Model of an ion on its carrier and first blue sideband with a Stark term and a Kerr term: lowest level of a sector

A doublet (σz = ±1, σ₊ = σ₋† = |↑⟩⟨↓|) couples to an untruncated oscillator a. In units of a's quantum,
H = a†a + 0.25σz + 0.5σz a†a + 0.25a†²a² + 0.5(σ₊ + σ₋) + 1.5(a†σ₊ + aσ₋).
Enclose the lowest energy E among the states that H connects to |0,↑⟩ (no quanta).

Bounds are rounded outwards (lower ones down, upper ones up). Gaps, misses and percentage errors come from the printed numbers.

aσ₋ annihilates |0,↑⟩, and σ₋ and a†σ₊ alternately generate |0,↑⟩, |0,↓⟩, |1,↑⟩, |1,↓⟩, |2,↑⟩, …. In this chain d(n) = ⟨n|H|n⟩ and β(n) = ⟨n−1|H|n⟩², counting sites from 0.
|j,↑⟩: d(2j) = j + 0.25 + 0.5j + 0.25j(j−1) = 0.25j² + 1.25j + 0.25, β(2j) = 2.25j.
|j,↓⟩: d(2j+1) = j − 0.25 − 0.5j + 0.25j(j−1) = 0.25j² + 0.25j − 0.25, β(2j+1) = 0.25.
Thus d = 0.25, −0.25, 1.75, 0.25, 3.75, 1.25, 6.25, 2.75, … and β = 0, 0.25, 2.25, 0.25, 4.5, 0.25, 6.75, 0.25, ….

For any weight q > 0, a link can lower the energy by at most qψ(n)² + (β/q)ψ(n−1)², by a completed square. So H ≥ diag R, with R(n) = d(n) − q(n) − β(n+1)/q(n+1) and q(0) = 0. The weights q(2j) = 2j and q(2j+1) = 0.2 give
R(2j) = 0.25j² + 1.25j + 0.25 − 2j − 1.25 = 0.25j² − 0.75j − 1,
R(2j+1) = 0.25j² + 0.25j − 0.25 − 0.2 − 1.125 = 0.25j² + 0.25j − 1.575.
So R = −1, −1.575, −1.5, −1.075, −1.5, … and E ≥ R(1) = −1.575.

Now keep sites 0 to 6 exact. For the tail, q(2j) = 2j and q(2j+1) = 1.25 give
R(2j) = 0.25j² + 1.25j + 0.25 − 2j − 0.2 = 0.25j² − 0.75j + 0.05,
R(2j+1) = 0.25j² + 0.25j − 0.25 − 1.25 − 1.125 = 0.25j² + 0.25j − 2.625.
Beyond site 6, R(n) ≥ R(7) = 0.375 ≥ x = −1.277, so there the pivots of H − x, eliminated inwards by p(n) = d(n) − x − β(n+1)/p(n+1), are at least q(n). From q(7) = 1.25, rounding down:
p(6): 7.527 − 0.25/1.25 → 7.327
p(5): 2.527 − 6.75/7.327 → 1.605
p(4): 5.027 − 0.25/1.605 → 4.871
p(3): 1.527 − 4.5/4.871 → 0.603
p(2): 3.027 − 0.25/0.603 → 2.612
p(1): 1.027 − 2.25/2.612 → 0.165
p(0): 1.527 − 0.25/0.165 → 0.011
All are positive, so E ≥ −1.277. The state ψ = (16, −50, 29, −24, 10, −3, 1) has Σψ² = 4283 and Σdψ² = 64 − 625 + 1471.75 + 144 + 375 + 11.25 + 6.25 = 1447.25, and the links subtract 2(800√0.25 + 1450√2.25 + 696√0.25 + 240√4.5 + 30√0.25 + 3√6.75) ≥ 6909.8, so ⟨H⟩ ≤ (1447.25 − 6909.8)/4283 ≤ −1.275.

The coupling lowers the level by S = d(1) − E ≈ 1.03. Each row is a separate certificate, whose pivots keep more digits than the worked ones.
last site kept | lower (pivots) | upper (chain cut there) | gap/S | time
1 | −2.13 (tail) | −0.55 | 1.5 | 7 ms
2 | −2.13 (tail) | −1.18 | 0.92 | 3 ms
4 | −1.2770 | −1.2721 | 0.0048 | 2 ms
5 | −1.2764 | −1.2743 | 0.0020 | 2 ms
7 | −1.2757650 | −1.2757579 | 6.9e-6 | 3 ms
9 | −1.2757628422 | −1.2757628364 | 5.6e-9 | 3 ms
(tail): set by the least R further out.

The bound −1.575 misses by 29% of S, of which 41% is ⟨R⟩ − R(1) and 59% the dropped squares. Uncertified, ⟨a†a⟩ ≈ 0.382 and ⟨σz⟩ ≈ −0.438.

Second-order perturbation theory about site 1 gives −0.25 − 0.25/0.5 − 2.25/2 ≈ −1.875, which is too low by 58% of S.

With the couplings scaled by λ, new round weights, and the miss and S taken from each row's upper bound:
λ | bound from the least R | E | its miss/S
0.25 | −0.3750 | [−0.3444, −0.3443] | 33%
0.5 | −0.725 | [−0.579, −0.578] | 45%
1.5 | −2.750 | [−2.174, −2.173] | 30%
2 | −4.050 | [−3.221, −3.220] | 28%
3 | −7.50 | [−5.64, −5.63] | 35%